A Schur complement for a lattice exciton on a ring of eight sites

The bonds ⟨ij⟩ are 1–2, 1–8, 2–3, 3–4, 4–5, 5–6, 6–7, 7–8. An electron hops with amplitude −t and a hole with −t′. They have energy U on the same site and V on bonded sites. Enclose the lowest eigenvalue E₀ for
  (a) t = 2; t′ = 3; U = −4; V = −1
  (b) t = 1; t′ = 4; U = −2; V = 0
  (c) t = 1; t′ = 1; U = −6; V = 0
  (d) t = 1; t′ = 2; U = −3; V = −2

Bounds, including intermediate ones, are rounded outwards (lower ones down, upper ones up). Percentages come from the rounded numbers as printed.

(a) Let ψ depend on the particles' sites, in the order named. No off-diagonal element is positive, so by Perron–Frobenius some ground state is nonnegative and has every symmetry. Up to the site permutations (1 2 3 4 5 6 7 8) and (1 3)(4 8)(5 7), the amplitudes (with their weights) are ψ₁ on [1,1] (8), ψ₂ on [1,2] (16), ψ₃ on [1,3] (16), ψ₄ on [1,4] (16), ψ₅ on [1,5] (8). The weight w counts the configurations that share an amplitude. H is symmetric for the squared norm Σ wψ², and ⟨H⟩ = Σ wψ(Hψ)/Σ wψ². On the amplitudes, H acts as
  (Hψ)₁ = −4ψ₁ − 10ψ₂
  (Hψ)₂ = −5ψ₁ − ψ₂ − 5ψ₃
  (Hψ)₃ = −5ψ₂ − 5ψ₄
  (Hψ)₄ = −5ψ₃ − 5ψ₅
  (Hψ)₅ = −10ψ₄

Single out ψ₁, which has the lowest diagonal entry. Call its index a, and write Hₐₖ for the coefficient of ψₖ in (Hψ)ₐ. The block Q of the other amplitudes has no positive off-diagonal element. So for any positive vector u, it exceeds the diagonal matrix of the ratios dₖ = (Qu)ₖ/uₖ by a sum of squares. Eliminating those amplitudes then proves H ≥ E, if E is below every dₖ and Σₖ HₐₖHₖₐ/(dₖ − E) ≤ Hₐₐ − E. With u = (1, …, 1) the ratios are −6, −10, −10, −10, and E = −12.24 passes:
  50/(−6 + 12.24) ≤ 8.0129 ≤ −4 + 12.24 = 8.24.

With u = (9, 7, 6, 6) the ratios are −44/9, −75/7, −65/6, −10, and E = −11.53 passes:
  50/(−44/9 + 11.53) ≤ 7.5289 ≤ −4 + 11.53 = 7.53.

For an upper bound, ψ = (16, 12, 8, 6, 5) has Hψ = (−184, −132, −90, −65, −60) and ⟨H⟩ = (−23552 − 25344 − 11520 − 6240 − 2400)/(2048 + 2304 + 1024 + 576 + 200) = −8632/769 ≤ −11.2249. Second-order perturbation theory, Hₐₐ − Σₖ HₐₖHₖₐ/(Hₖₖ − Hₐₐ), gives −4 − 50/3 ≈ −20.667, provably too low.

Hence −11.53 ≤ E₀ ≤ −11.2249, a gap of 4.2% of the trial energy's depth below the best unsymmetrized configuration (at −4). Numerically (uncertified) E₀ ≈ −11.2302, so the lower bound has 98% of the slack.

(b) Now
  (Hψ)₁ = −2ψ₁ − 10ψ₂
  (Hψ)₂ = −5ψ₁ − 5ψ₃
  (Hψ)₃ = −5ψ₂ − 5ψ₄
  (Hψ)₄ = −5ψ₃ − 5ψ₅
  (Hψ)₅ = −10ψ₄

Single out ψ₁. With u = (1, …, 1) the ratios are −5, −10, −10, −10, and E = −10.73 passes:
  50/(−5 + 10.73) ≤ 8.7261 ≤ −2 + 10.73 = 8.73.

For an upper bound, ψ = (10, 8, 7, 6, 6) has Hψ = (−100, −85, −70, −65, −60) and ⟨H⟩ = (−8000 − 10880 − 7840 − 6240 − 2880)/(800 + 1024 + 784 + 576 + 288) = −320/31 ≤ −10.3225. Second-order perturbation theory gives −2 − 25 = −27, provably too low.

Hence −10.73 ≤ E₀ ≤ −10.3225, a gap of 4.9% of the trial energy's depth below the best unsymmetrized configuration (at −2). Numerically E₀ ≈ −10.3302, so the lower bound has 98% of the slack.

(c) Now
  (Hψ)₁ = −6ψ₁ − 4ψ₂
  (Hψ)₂ = −2ψ₁ − 2ψ₃
  (Hψ)₃ = −2ψ₂ − 2ψ₄
  (Hψ)₄ = −2ψ₃ − 2ψ₅
  (Hψ)₅ = −4ψ₄

Single out ψ₁. With u = (1, …, 1) the ratios are −2, −4, −4, −4, and E = −7.47 passes:
  8/(−2 + 7.47) ≤ 1.4626 ≤ −6 + 7.47 = 1.47.

With u = (2, 1, 1, 1) the ratios are −1, −6, −4, −4, and E = −7.28 passes:
  8/(−1 + 7.28) ≤ 1.2739 ≤ −6 + 7.28 = 1.28.

For an upper bound, ψ = (30, 9, 3, 1, 0) has Hψ = (−216, −66, −20, −6, −4) and ⟨H⟩ = (−51840 − 9504 − 960 − 96)/(7200 + 1296 + 144 + 16) = −3900/541 ≤ −7.2088. Second-order perturbation theory gives −6 − 4/3 ≈ −7.333, provably too low.

Hence −7.28 ≤ E₀ ≤ −7.2088, a gap of 5.9% of the trial energy's depth below the best unsymmetrized configuration (at −6). Numerically E₀ ≈ −7.2118, so the lower bound has 96% of the slack.

(d) Now
  (Hψ)₁ = −3ψ₁ − 6ψ₂
  (Hψ)₂ = −3ψ₁ − 2ψ₂ − 3ψ₃
  (Hψ)₃ = −3ψ₂ − 3ψ₄
  (Hψ)₄ = −3ψ₃ − 3ψ₅
  (Hψ)₅ = −6ψ₄

Single out ψ₁. With u = (1, …, 1) the ratios are −5, −6, −6, −6, and E = −8.44 passes:
  18/(−5 + 8.44) ≤ 5.2326 ≤ −3 + 8.44 = 5.44.

With u = (7, 4, 3, 3) the ratios are −26/7, −15/2, −7, −6, and E = −7.62 passes:
  18/(−26/7 + 7.62) ≤ 4.6087 ≤ −3 + 7.62 = 4.62.

For an upper bound, ψ = (13, 10, 5, 3, 2) has Hψ = (−99, −74, −39, −21, −18) and ⟨H⟩ = (−10296 − 11840 − 3120 − 1008 − 288)/(1352 + 1600 + 400 + 144 + 32) = −3319/441 ≤ −7.5260. Second-order perturbation theory gives −3 − 18 = −21, provably too low.

Hence −7.62 ≤ E₀ ≤ −7.5260, a gap of 2.1% of the trial energy's depth below the best unsymmetrized configuration (at −3). Numerically E₀ ≈ −7.5304, so the lower bound has 95% of the slack.